Exactly solvable pieces for the spin-3/2 Heisenberg model on a bond-depleted simple cubic lattice, J = (1, 1/4, 1/4, 1/2)

Spins 3/2 sit on an infinite simple cubic lattice with 2/9 of its bonds removed. Its 3D cell has six sites (A1 to A4, B1, B2), and A2(−1,0,0) is A2 shifted by (−1,0,0) cells. Each cell's 14 bonds form four symmetry classes:
class 1, J₁ = 1: A1–A2, A1–A2(−1,0,0), A3–A4, A3–A4(1,0,0) (making chains)
class 2, J₂ = 1/4: A1–B1(0,0,1), A2–B1, A3–B2(0,0,−1), A4–B2 (making three-site paths)
class 3, J₃ = 1/4: A1–A3(0,1,1), A2–A4 (making dimers)
class 4, J₄ = 1/2: A1–B2, A2–B2(1,1,0), A3–B1, A4–B1(−1,−1,0) (making three-site paths)
H = Σ J Sᵢ·Sⱼ counts each bond once, with ħ = 1. Bound the ground-state energy per site, e.

Decimal bounds are rounded outwards (lower ones down, upper ones up). Gaps and percentages come from the printed numbers.

Let cₖ be the mean of ⟨S·S⟩ over class k. The classes have 2/3, 2/3, 1/3 and 2/3 bonds per site, so e = (2/3)c₁ + (1/6)c₂ + (1/12)c₃ + (1/3)c₄. An operator inequality on a small piece, averaged over its symmetry copies, constrains c₁, c₂, c₃ and c₄ in any state. Minimizing e under such constraints gives a lower bound. A piece's sites are numbered as listed, and a sum of spins shares its letter with its quantum number.

Single bonds allow −15/4 ≤ c₁, c₂, c₃, c₄ ≤ 9/4, so e ≥ −75/16, with the optimum c = (−15/4, −15/4, −15/4, −15/4).

Stars.
(a) On the three-arm star {A1, A2, B2, A2(−1,0,0)}, K = S₂+S₃+S₄ and T = S₁+K give S₁·K = (1/2)T(T+1) − (1/2)K(K+1) − 15/8, with minimum −33/4 at (K, T) = (9/2, 3) (next −27/4 at (7/2, 2), then −21/4 at (5/2, 1)). Its bonds 1–2, 1–4 (class 1) and 1–3 (class 4) give 2c₁ + c₄ ≥ −33/4, which the last optimum's −45/4 violates.
(b) On the four-arm star {A1, A2, B2, A2(−1,0,0), B1(0,0,1)}, K = S₂+S₃+S₄+S₅ and T = S₁+K give S₁·K = (1/2)T(T+1) − (1/2)K(K+1) − 15/8, with minimum −21/2 at (K, T) = (6, 9/2) (next −9 at (5, 7/2), then −15/2 at (4, 5/2)). Its bonds 1–2, 1–4 (class 1), 1–5 (class 2) and 1–3 (class 4) give 2c₁ + c₂ + c₄ ≥ −21/2, which the last optimum's −15 violates.
(c) The four-arm star {A1, A2, B2, A2(−1,0,0), A3(0,1,1)} has the levels of (b). Its bonds 1–2, 1–4 (class 1), 1–5 (class 3) and 1–3 (class 4) give 2c₁ + c₃ + c₄ ≥ −21/2, which the last optimum's −15 violates.
By (a), (b) and (c), e = (1/12)(2c₁ + c₄) + (1/6)(2c₁ + c₂ + c₄) + (1/12)(2c₁ + c₃ + c₄) ≥ −11/16 − 7/4 − 7/8 = −53/16, now at c = (−21/8, −9/4, −9/4, −3).

Complete multipartite pieces.
(d) On the square {A1, A4, A2, B2} (opposite corners first), K = S₁+S₂, L = S₃+S₄ and T = K+L give K·L = (1/2)T(T+1) − (1/2)L(L+1) − (1/2)K(K+1), with minimum −12 at (K, L, T) = (3, 3, 0) (next −11 at (3, 3, 1)). Its bonds 1–3 (class 1), 2–4 (class 2), 2–3 (class 3) and 1–4 (class 4) give c₁ + c₂ + c₃ + c₄ ≥ −12, which the last optimum's −81/8 satisfies.
They gain nothing, as c = (−21/8, −9/4, −9/4, −3) still satisfies both inequalities kept for these pieces. The other is 2c₂ + 2c₄ ≥ −12, from equal weights on the square {A1, A3(0,0,1), B2, B1(0,0,1)} (opposite corners first).

Trial states give upper bounds.
Put A2, A3 and B2 down and A1, A4 and B1 up, reversing with each step along the second or third axis. Then 4 of 4, 4 of 4, 2 of 2 and 4 of 4 bonds are antiparallel, so c = (−9/4, −9/4, −9/4, −9/4) and e ≤ −45/16 = −2.8125.
On each antiparallel bond of class 1 or 4, with i up and j down, now apply exp(−2iθ SˣᵢSʸⱼ), and write s = sin θ, u = cos θ. These gates commute, and a partner of spin S shortens a site's mean spin by u^(2S). Summing 2S over a site's partners gives m = 9 (A1, A2, A3, A4) and 6 (B1, B2). With g = uᵐ⁻¹, a gated bond's ⟨S·S⟩ is multiplied by gᵢgⱼ + s(gᵢ + gⱼ), and any other's by u^(2S) for each partner that its ends don't share:
  c₁ = −(9/4)u¹⁶ − (9/2)su⁸
  c₂ = −(9/4)u¹⁵
  c₃ = −(9/4)u¹⁸
  c₄ = −(9/4)u¹³ − (9/4)su⁵ − (9/4)su⁸
At s = 0.1, c ≈ (−2.50844, −2.08663, −2.05541, −2.54326) and e ≤ −3.0391.

Each row keeps the pieces above it, except in the last column. Gaps run from the exact fractions above to the −3.0391 of the gated state, relative to its magnitude.
pieces added | inequalities kept for these pieces (the strongest for each left side) | e ≥ | gap | e ≥ from these and single bonds
single bonds | 8 | −4.6875 | 54% | −4.6875
stars | 23 | −3.3125 | 9.0% | −3.3125
complete multipartite pieces | 2 | −3.3125 | 9.0% | −4.3125
The last column also rests on:
  for complete multipartite pieces, e = (7/12)c₁ + (1/6)c₄ + (1/12)(c₁ + c₂ + c₃ + c₄) + (1/24)(2c₂ + 2c₄) ≥ −35/16 − 5/8 − 1 − 1/2 = −69/16
Of the inequalities kept in all rows together, 20 aren't printed above, as no bound in the table needs them.

So −3.3125 ≤ e ≤ −3.0391. The gated state leaves slack 0.6899 in (a), 0.8532 in (b) and 0.8845 in (c). Multiplied by 1/12, 1/6 and 1/12, that is 21%, 52% and 27% of the gap of 0.2734. With e ≤ −3.0391, single bonds and the lettered inequalities force c₁ ≤ −1.352; c₂ ≤ −0.609; c₃ ≤ 1.031; c₄ ≤ 1.196.

Varying J₃ alone also uses:
  2c₁ + c₂ + c₃ + c₄ ≥ −51/4, from equal weights on the five-arm star {A1, A2, B2, A2(−1,0,0), B1(0,0,1), A3(0,1,1)}
The bound is then a broken line:
J₃ | optimal c | e ≥
0 to 1 | (−21/8, −9/4, −9/4, −3) | −25/8 − (3/4)J₃
1 to 2 | (−9/4, −9/4, −15/4, −9/4) | −21/8 − (5/4)J₃